Local energies for hard-core bosons on a tree of five sites

The bonds ⟨ij⟩ are 1–2, 2–3, 2–4, 4–5. N bosons, at most one to a site, have H = Σ [V nᵢnⱼ − t(bᵢ†bⱼ + bⱼ†bᵢ)]. Enclose the lowest eigenvalue E₀ for
  (a) N = 3; t = 1; V = 1
  (b) N = 3; t = 1 on 4–5 and 3 elsewhere; V = 2 on 2–4, −2 on 4–5 and −4 elsewhere
  (c) N = 3; t = 2; V = 3

Bounds are rounded outwards (lower ones down, upper ones up). Percentages come from the rounded numbers as printed.

(a) No off-diagonal element is positive, so by Perron–Frobenius some ground state is nonnegative and has every symmetry. Up to the site permutation (1 3), the amplitudes (with their weights) are ψ₁ on 11100 (1), ψ₂ on 11010 (2), ψ₃ on 11001 (2), ψ₄ on 10110 (1), ψ₅ on 10101 (1), ψ₆ on 10011 (2), ψ₇ on 01011 (1). The weight w counts the configurations that share an amplitude. H is symmetric for the squared norm Σ wψ², and ⟨H⟩ = Σ wψ(Hψ)/Σ wψ². On the amplitudes, H acts as
  (Hψ)₁ = 2ψ₁ − ψ₄
  (Hψ)₂ = 2ψ₂ − ψ₃ − ψ₄
  (Hψ)₃ = −ψ₂ + ψ₃ − ψ₅ − ψ₆
  (Hψ)₄ = −ψ₁ − 2ψ₂ − ψ₅
  (Hψ)₅ = −2ψ₃ − ψ₄
  (Hψ)₆ = −ψ₃ + ψ₆ − ψ₇
  (Hψ)₇ = −2ψ₆ + 2ψ₇
The row sums are 1, 0, −2, −4, −3, −1, 0, so E₀ ≥ −4 (Gershgorin).

For any positive ψ, the lowest level is a weighted average of the entry-by-entry ratios Hψ/ψ, as the overlap of ψ with that nonnegative ground state shows. So the least ratio is a lower bound (Barta), while ⟨H⟩ is an upper bound. ψ = (2, 2, 3, 5, 5, 2, 1) gives Hψ = (−1, −4, −6, −11, −11, −2, −2), with ratios −0.5, −2, −2, −2.2, −2.2, −1, −2. The least gives E₀ ≥ −11/5 = −2.2, and ⟨H⟩ = (−2 − 16 − 36 − 55 − 55 − 8 − 2)/(4 + 8 + 18 + 25 + 25 + 8 + 1) = −174/89 ≤ −1.9550.

ψ = (4, 5, 7, 13, 13, 3, 2) gives Hψ = (−5, −10, −14, −27, −27, −6, −2), with ratios of about −1.25, −2, −2, −2.08, −2.08, −2, −1. The least gives E₀ ≥ −27/13 ≥ −2.0770, and ⟨H⟩ = (−20 − 100 − 196 − 351 − 351 − 36 − 4)/(16 + 50 + 98 + 169 + 169 + 18 + 4) = −529/262 ≤ −2.0190.

ψ = (15, 23, 32, 60, 61, 13, 7) gives Hψ = (−30, −46, −65, −122, −124, −26, −12), with ratios of about −2, −2, −2.03, −2.03, −2.03, −2, −1.71. The least gives E₀ ≥ −61/30 ≥ −2.0334, and ⟨H⟩ = (−450 − 2116 − 4160 − 7320 − 7564 − 676 − 84)/(225 + 1058 + 2048 + 3600 + 3721 + 338 + 49) ≤ −2.0264.

Hence −2.0334 ≤ E₀ ≤ −2.0264, a gap of 0.35% of the trial energy's depth below the best unsymmetrized configuration (at 0). Numerically (uncertified) E₀ ≈ −2.02665, so the lower bound has 96% of the slack.

(b) Now
  (Hψ)₁ = −8ψ₁ − 3ψ₄
  (Hψ)₂ = −2ψ₂ − ψ₃ − 3ψ₄
  (Hψ)₃ = −ψ₂ − 4ψ₃ − 3ψ₅ − 3ψ₆
  (Hψ)₄ = −3ψ₁ − 6ψ₂ − ψ₅
  (Hψ)₅ = −6ψ₃ − ψ₄
  (Hψ)₆ = −3ψ₃ − 2ψ₆ − 3ψ₇
  (Hψ)₇ = −6ψ₆
The row sums are −11, −6, −11, −10, −7, −8, −6, so E₀ ≥ −11.

ψ = (5, 2, 3, 3, 3, 2, 2) gives Hψ = (−49, −16, −29, −30, −21, −19, −12), with ratios of about −9.8, −8, −9.67, −10, −7, −9.5, −6. The least gives E₀ ≥ −10, and ⟨H⟩ = (−245 − 64 − 174 − 90 − 63 − 76 − 24)/(25 + 8 + 18 + 9 + 9 + 8 + 4) = −736/81 ≤ −9.0864.

ψ = (16, 4, 5, 8, 4, 3, 2) gives Hψ = (−152, −37, −45, −76, −38, −27, −18), with ratios −9.5, −9.25, −9, −9.5, −9.5, −9, −9. The least gives E₀ ≥ −19/2 = −9.5, and ⟨H⟩ = (−2432 − 296 − 450 − 608 − 152 − 162 − 36)/(256 + 32 + 50 + 64 + 16 + 18 + 4) = −47/5 = −9.4.

ψ = (89, 20, 20, 43, 18, 11, 7) gives Hψ = (−841, −189, −187, −405, −163, −103, −66), with ratios of about −9.45, −9.45, −9.35, −9.42, −9.06, −9.36, −9.43. The least gives E₀ ≥ −9.45, and ⟨H⟩ = (−74849 − 7560 − 7480 − 17415 − 2934 − 2266 − 462)/(7921 + 800 + 800 + 1849 + 324 + 242 + 49) ≤ −9.4256.

Hence −9.45 ≤ E₀ ≤ −9.4256, a gap of 1.7% of the trial energy's depth below the best unsymmetrized configuration (at −8). Numerically E₀ ≈ −9.4278, so the lower bound has 91% of the slack.

(c) Now
  (Hψ)₁ = 6ψ₁ − 2ψ₄
  (Hψ)₂ = 6ψ₂ − 2ψ₃ − 2ψ₄
  (Hψ)₃ = −2ψ₂ + 3ψ₃ − 2ψ₅ − 2ψ₆
  (Hψ)₄ = −2ψ₁ − 4ψ₂ − 2ψ₅
  (Hψ)₅ = −4ψ₃ − 2ψ₄
  (Hψ)₆ = −2ψ₃ + 3ψ₆ − 2ψ₇
  (Hψ)₇ = −4ψ₆ + 6ψ₇
The row sums are 4, 2, −3, −8, −6, −1, 2, so E₀ ≥ −8.

ψ = (2, 2, 3, 6, 6, 2, 1) gives Hψ = (0, −6, −11, −24, −24, −2, −2), with ratios of about 0, −3, −3.67, −4, −4, −1, −2. The least gives E₀ ≥ −4, and ⟨H⟩ = (−24 − 66 − 144 − 144 − 8 − 2)/(4 + 8 + 18 + 36 + 36 + 8 + 1) = −388/111 ≤ −3.4954.

ψ = (4, 6, 8, 18, 18, 3, 2) gives Hψ = (−12, −16, −30, −68, −68, −11, 0), with ratios of about −3, −2.67, −3.75, −3.78, −3.78, −3.67, 0. The least gives E₀ ≥ −34/9 ≥ −3.7778, and ⟨H⟩ = (−48 − 192 − 480 − 1224 − 1224 − 66)/(16 + 72 + 128 + 324 + 324 + 18 + 4) = −1617/443 ≤ −3.6501.

ψ = (16, 23, 34, 76, 78, 12, 5) gives Hψ = (−56, −82, −124, −280, −288, −42, −18), with ratios of about −3.5, −3.57, −3.65, −3.68, −3.69, −3.5, −3.6. The least gives E₀ ≥ −48/13 ≥ −3.6924, and ⟨H⟩ = (−896 − 3772 − 8432 − 21280 − 22464 − 1008 − 90)/(256 + 1058 + 2312 + 5776 + 6084 + 288 + 25) = −1566/427 ≤ −3.6674.

Hence −3.6924 ≤ E₀ ≤ −3.6674, a gap of 0.68% of the trial energy's depth below the best unsymmetrized configuration (at 0). Numerically E₀ ≈ −3.6678, so the lower bound has 98% of the slack.